Casimir bounds for Ni₄Fe as a square pyramid

Sites 1, 2, 3, 4 are Ni²⁺ (s = 1); site 5 is Fe³⁺ (s = 5/2). H = Σ J Sᵢ·Sⱼ over 8 bonds (model values, cm⁻¹):
J = 10 on 1–5, 2–5, 3–5, 4–5
J = 8 on 1–2, 1–4, 2–3, 3–4
Bound E₀, the lowest of its 486 energies, by splitting H into solvable pieces.

Bounds are rounded outwards (lower ones down, upper ones up). Gaps come from the printed bounds.

If H is a sum of pieces, E₀ is at least the sum of their lowest eigenvalues. S(A) sums the spins on the sites A, so S(A)² = Σ s(s+1) + 2Σ Sᵢ·Sⱼ. Two such spins of sizes a and b, coupled to c (written a ⊗ b → c), have S(A)·S(B) = [c(c+1) − a(a+1) − b(b+1)]/2. Images are under the 8 symmetries generated by (2 4) and (1 2)(3 4).

Minimizing each bond, E₀ ≥ −4×8×1×(1 + 1) − 4×10×1×(5/2 + 1) = −204. That would need S₁·S(2,4,5) = −2×2 − 3.5 = −7.5, below its minimum −5.5.

A star is a site with some of its neighbours. A linear program shares the couplings among stars:
  6 S₅·S(1,2,3,4) ≥ −6×(5/2)×(4 + 1) = −75
  4 S₁·S(2,4,5) ≥ −4×1×(9/2 + 1) = −22; likewise S₂·S(1,3,5), S₃·S(2,4,5) and S₄·S(1,3,5)
Pairs in several pieces get their full J: 2×4 = 8 on 1–2; 6 + 4 = 10 on 1–5 (and pairs equivalent by symmetry). So E₀ ≥ −75 − 4×22 = −163. No weights do better: ⟨Sᵢ·Sⱼ⟩ = −1.1875 on 1–2, 1–4, 2–3, 3–4; −3.125 on 1–5, 2–5, 3–5, 4–5 obeys all such inequalities at this energy. But it makes S(1,2,5)² = 12.75 + 2×(−1.1875 − 2×3.125) = −2.125, below its minimum 0.75.

Adding triangles:
  1.5 S₁·S(2,4) ≥ −1.5×1×(2 + 1) = −4.5; likewise S₂·S(1,3), S₃·S(2,4) and S₄·S(1,3)
  2.5 S(1,2,5)² ≥ 2.5×(1/2)×(3/2) = 1.875; likewise S(1,4,5)², S(2,3,5)² and S(3,4,5)²
Pairs in several pieces get their full J: 5 + 2×1.5 = 8 on 1–2; 2×5 = 10 on 1–5 (and pairs equivalent by symmetry). Subtract the squares' s(s+1) terms, 20×2 + 10×8.75 = 127.5. So E₀ ≥ −4×4.5 + 4×1.875 − 127.5 = −138. Bicliques such as S(1,3)·S(2,4,5) gain nothing.

S(A)², S(B)² and S(A)·S(B) commute, so mixed pieces are solvable too, bonded or not:
  10 S₅·S(1,2,3,4) + 4 S(1,2,3,4)² is least at 5/2 ⊗ 3 → 1/2: 10×(−10) + 4×12 = −52
  −8 S₁·S₃ ≥ −8×1×1 = −8; likewise S₂·S₄
Pairs in several pieces get their full J: 8 − 8 = 0 on 1–3 (and pairs equivalent by symmetry). Subtract the squares' s(s+1) terms, 16×2 = 32. So E₀ ≥ −52 − 2×8 − 32 = −100.

Any state's mean energy bounds E₀ from above. A collinear state with 5 down frustrates 1–2, 1–4, 2–3, 3–4 and gives −4×25 + 4×8 = −68. In a coupled state Sᵢ acts as gᵢS(A) (projection theorem), with g = 1 at first. Joining A to B adds the energy K times the product S(A)·S(B), where K = Σ J gᵢgⱼ over the bonds between them:
  Align S(1,3) to 2: g = 1/2.
  Align S(2,4) to 2: g = 1/2.
  S(1,3) with S(2,4), 2 ⊗ 2 → 3: product (12 − 6 − 6)/2 = 0, K = 4×8×(1/2)×(1/2) = 8, energy 0; g scales by 1/2 and 1/2.
  S(1,2,3,4) with S₅, 3 ⊗ 5/2 → 1/2: product (0.75 − 12 − 8.75)/2 = −10, K = 4×10×(1/4) = 10, energy −100.
So E₀ ≤ −100, with S = 1/2.

method | certified E₀ | relative gap to −100.00
8 bonds | ≥ −204.00 | 104%
+ 27 stars | ≥ −163.00 | 63%
+ 4 triangles | ≥ −138.00 | 38%
+ 7 bicliques | ≥ −138.00 | 38%
3 pieces as above | ≥ −100.00 | 0
SDP, ⟨O†O⟩ ≥ 0 for O linear in the spins (3 moments, <0.1 s) | ≥ −118.69 | 19%
SDP, O quadratic (16 moments, <0.1 s) | ≥ −100.57 | 0.57%
collinear | ≤ −68.00 | 32%
coupled | ≤ −100.00 | 0

The bounds meet: E₀ = −100 cm⁻¹ exactly, and the coupled state minimizes every piece of the last split at once.